Is HgF₂ linear or bent?

Let ρ be the departure of the F–Hg–F angle of HgF₂ from 180°, in radians, and model the bend as motion in a whole plane with radius ρ. In cm⁻¹,

H = −0.562∇² + V, V = 14162ρ² − 4400ρ⁴ + 829ρ⁶.

V was fitted to MP2/def2-TZVPP energies along a relaxed scan to ρ = 0.8 (rms error 1 cm⁻¹), and K = 0.562 comes from the mass-weighted length of that path's inner part; the rounded numbers define H. Its levels E(n, ℓ) have n radial nodes and angular momentum ℓ. Bound γ = 1 − 4[E(0,1) − E(0,0)]/[E(1,0) − E(0,0)], which is −1 for a harmonic linear molecule and +1 for a rigidly bent one. All claims are about this model, not about experiment.

Bounds, including derived ones, are rounded outwards (lower ones down, upper ones up). Slacks come from the printed numbers.

V is lowest at 180°, with harmonic quantum 2√(0.562·14162) = 178.4. Put t = ρ². The uncertainty relation in sector ℓ is ⟨−∇²⟩⟨t⟩ ≥ (ℓ + 1)², so a line under V(t) gives a bound. V exceeds its tangent at t = b by (−4400 + 1658b + 829t)(t − b)², which is nonnegative only for b ≥ 2.65. For ℓ = 0, b = 2.6538 gives −0.003 + 2√(0.562·8323.6416), so E(0,0) ≥ 136. For ℓ = 1, b = 2.6538 gives −0.003 + 4√(0.562·8323.6416), so E(0,1) ≥ 273. For ℓ = 2, b = 2.6538 gives −0.003 + 6√(0.562·8323.6416), so E(0,2) ≥ 410.

From above, the radial function ρ^p exp(−kt) has ⟨tʲ⟩ = (p + 1)…(p + j)/(2k)ʲ and kinetic energy 2Kk(1 + ℓ²/p), or 2Kk at ℓ = 0. For ℓ = 0, p = 0 and k = 79.1 give kinetic energy 88.90840 and ⟨V⟩ = 89.51960 − 0.35162 + 0.00126, so E(0,0) ≤ 178.0777. For ℓ = 1, p = 1 and k = 78.9 give kinetic energy 177.36720 and ⟨V⟩ = 179.49303 − 1.06021 + 0.00506, so E(0,1) ≤ 355.8051. For ℓ = 2, p = 2 and k = 78.7 give kinetic energy 265.37640 and ⟨V⟩ = 269.92376 − 2.13120 + 0.01276, so E(0,2) ≤ 533.1818.

Barta's bound, the least local energy Hψ/ψ of a nodeless radial function, can follow the shape of V. The function exp(−46.33t)(1 + 0.548t)^(−60) has local energy

(178.064 + 171.692t + 2111.15t² − 1189.54t³ − 412.754t⁴ + 248.952t⁵)/(1 + 0.548t)²,

which dips to 177.9974 at t = 0.0057 and 179.7861 at t = 1.9. The table gives its minimum, checked by Sturm's theorem, and each bound's slack, which is its distance to the opposite bound in the last row of the final table, relative to the zero-point energy 178.1.

ℓ | Barta's function | bound | slack | slack of the tangent | slack from above
0 | exp(−46.33t)(1 + 0.548t)^(−60) | 177.997 | 0.045% | 24% | 0.00015%
1 | ρ exp(−46.24t)(1 + 0.549t)^(−60) | 355.64 | 0.092% | 46% | 0.00030%
2 | ρ² exp(−46.17t)(1 + 0.549t)^(−60) | 532.93 | 0.14% | 69% | 0.00069%

E(1,0) has a node, so Barta's bound does not reach it. Write V = −558.414 + 8532.23ρ² + (76.6 + 829ρ²)(ρ² − 2.7)², and replace the square of R = ρ² − 2.7 by RPR ≤ R², where P projects on N states of the oscillator in front (and likewise for ρR, with ρ times those states), as Bazley and Fox do. That lowers every level and leaves a finite matrix. With Ritz values from above, in N + 2 states:

N | E(0,0) | E(0,1) | E(0,2) | E(1,0) | γ | time
1 | [−103, 179] | [30, 356] | [164, 534] | [134, 535] | no bound | 10 ms
2 | [174.2, 178.1] | [325, 356] | [460, 534] | [208, 533] | [−24, 0] | 10 ms
3 | [178.067, 178.078] | [355.757, 355.805] | [533.04, 533.19] | [489, 533] | [−1.29, −1.00] | 10 ms
4 | [178.07730, 178.07745] | [355.80383, 355.80458] | [533.1782, 533.1806] | [532.65, 532.84] | [−1.0050, −1.0038] | 10 ms
5 | [178.07743, 178.07745] | [355.80455, 355.80458] | [533.18052, 533.18059] | [532.8271, 532.8306] | [−1.00398, −1.00395] | 20 ms
6 | [178.07744, 178.07745] | [355.80457, 355.80458] | [533.18057, 533.18059] | [532.83042, 532.83051] | [−1.00396, −1.00395] | 10 ms

So in this model HgF₂ is close to the linear limit. E(1,0) − E(0,2), which is zero for an oscillator, lies in [−0.35017, −0.35006].

Gaps and ratios use the printed bounds unless stated. Intermediate decimals and uncertified values are each rounded from full precision. The verdict uses the row N = 6.